Stability against breakup of charges (+4, −2, −1, −1) of masses (∞, 5, 3, 1) in a plane

Four point charges move in a continuous plane, with H = Σ pᵢ²/2mᵢ + Σᵢ<ⱼ qᵢqⱼ/rᵢⱼ and ħ = 1. Particles 1 to 4 have charges +4, −2, −1, −1 and masses ∞, 5, 3, 1. E is the bottom of the spectrum. Labels such as 12 name groups of particles. Is there a bound state, and by how much?

All bounds are rounded outwards (lower ones down, upper ones up). Percentages come from the printed numbers and, except the first trial function's, are rounded down.

By the HVZ theorem the continuum starts at the lowest breakup into two fragments. A trial energy proves binding only against lower bounds on those. A fragment with no attraction counts as 0, and a pair with attraction −g/r and ν = 1/mᵢ + 1/mⱼ has −2g²/ν. Triples are bounded below by a verified local energy (Barta) or by their pairs. Upper bounds come from Gaussians or from their own breakups. Rounded outwards:
12: g = 8, ν = 0.2, energy −640
13: g = 4, ν = 1/3, energy −96
14: g = 4, ν = 1, energy −32
123: [−669.58, −667.99], at least 4.3% below its pair 12
124: [−649.52, −648.22], at least 1.2% below its pair 12
134: [−115.85, −115.54], at least 20% below its pair 13

The breakups are:
fragments | their charges | energy
123 + 4 | +1, −1 | [−669.58, −667.99]
124 + 3 | +1, −1 | [−649.52, −648.22]
12 + 34 | +2, −2 | −640
134 + 2 | +2, −2 | [−115.85, −115.54]
13 + 24 | +3, −3 | −96
14 + 23 | +3, −3 | −32
234 + 1 | −4, +4 | 0
The lowest is 123 + 4. If the lowest breakup has oppositely charged fragments, their 1/r tail binds them. Here every breakup is of that type. So the system is bound whatever a trial function gives.

A first trial function is exp(−Σ aᵢⱼrᵢⱼ²), with a₁₂ = 2500, a₁₃ = 60, a₁₄ = 1.7 and the rest zero. Its kinetic energy is Σaν ≈ (2500 × 0.2 + 60 × 1/3 + 1.7 × 1) ≈ 522. Each ⟨1/r⟩ is √(2π/Ω), where Ω is the pair's resistance in a network of conductances aᵢⱼ: Ω₁₂ = 4.000×10⁻⁴, Ω₁₃ = 0.01667, Ω₁₄ = 0.5882, Ω₂₃ = 0.01707, Ω₂₄ = 0.5886, Ω₃₄ = 0.6049. The potential energy is −8 × 125.3 − 4 × 19.41 − 4 × 3.268 + 2 × 19.19 + 2 × 3.267 + 3.223 ≈ −1045. The total, about −523, is 22% short of −669.58.

Sums of such Gaussians, with every aᵢⱼ locally optimized as a random search adds terms, under a growing cap on their widths, give in ball arithmetic the upper bounds U. Margins are relative, and rounded down.
Gaussians | U | margin below −669.58 | below −667.99 (no proof) | seconds
1 | −523 | −21.9% | −21.8% | 0.03
3 | −652 | −2.63% | −2.40% | 0.2
8 | −666 | −0.535% | −0.298% | 0.4
20 | −669.49 | −0.0135% | 0.224% | 1.2
60 | −670.34 | 0.113% | 0.351% | 3.2
200 | −670.45 | 0.129% | 0.368% | 13

U first passes −669.58 with 60 Gaussians. The system is bound, by at least 0.870. A separate splitting of H into triples gives E ≥ −672.9, so the binding energy is at most 4.91.

In the last trial state (⟨1/r⟩ is rounded so as to raise the energy, and ⟨r⟩ is uncertified):
pairs | qᵢqⱼ | ⟨1/r⟩ | ⟨r⟩ | ⟨r⟩ of the pair alone
12 | −8 | 159.16 | 0.0126 | 0.0125
13 | −4 | 28.035 | 0.0752 | 0.0417
14 | −4 | 4.9405 | 0.428 | 0.125
23 | +2 | 25.116 | 0.0770 | –
24 | +2 | 4.8786 | 0.429 | –
34 | +1 | 4.3385 | 0.441 | –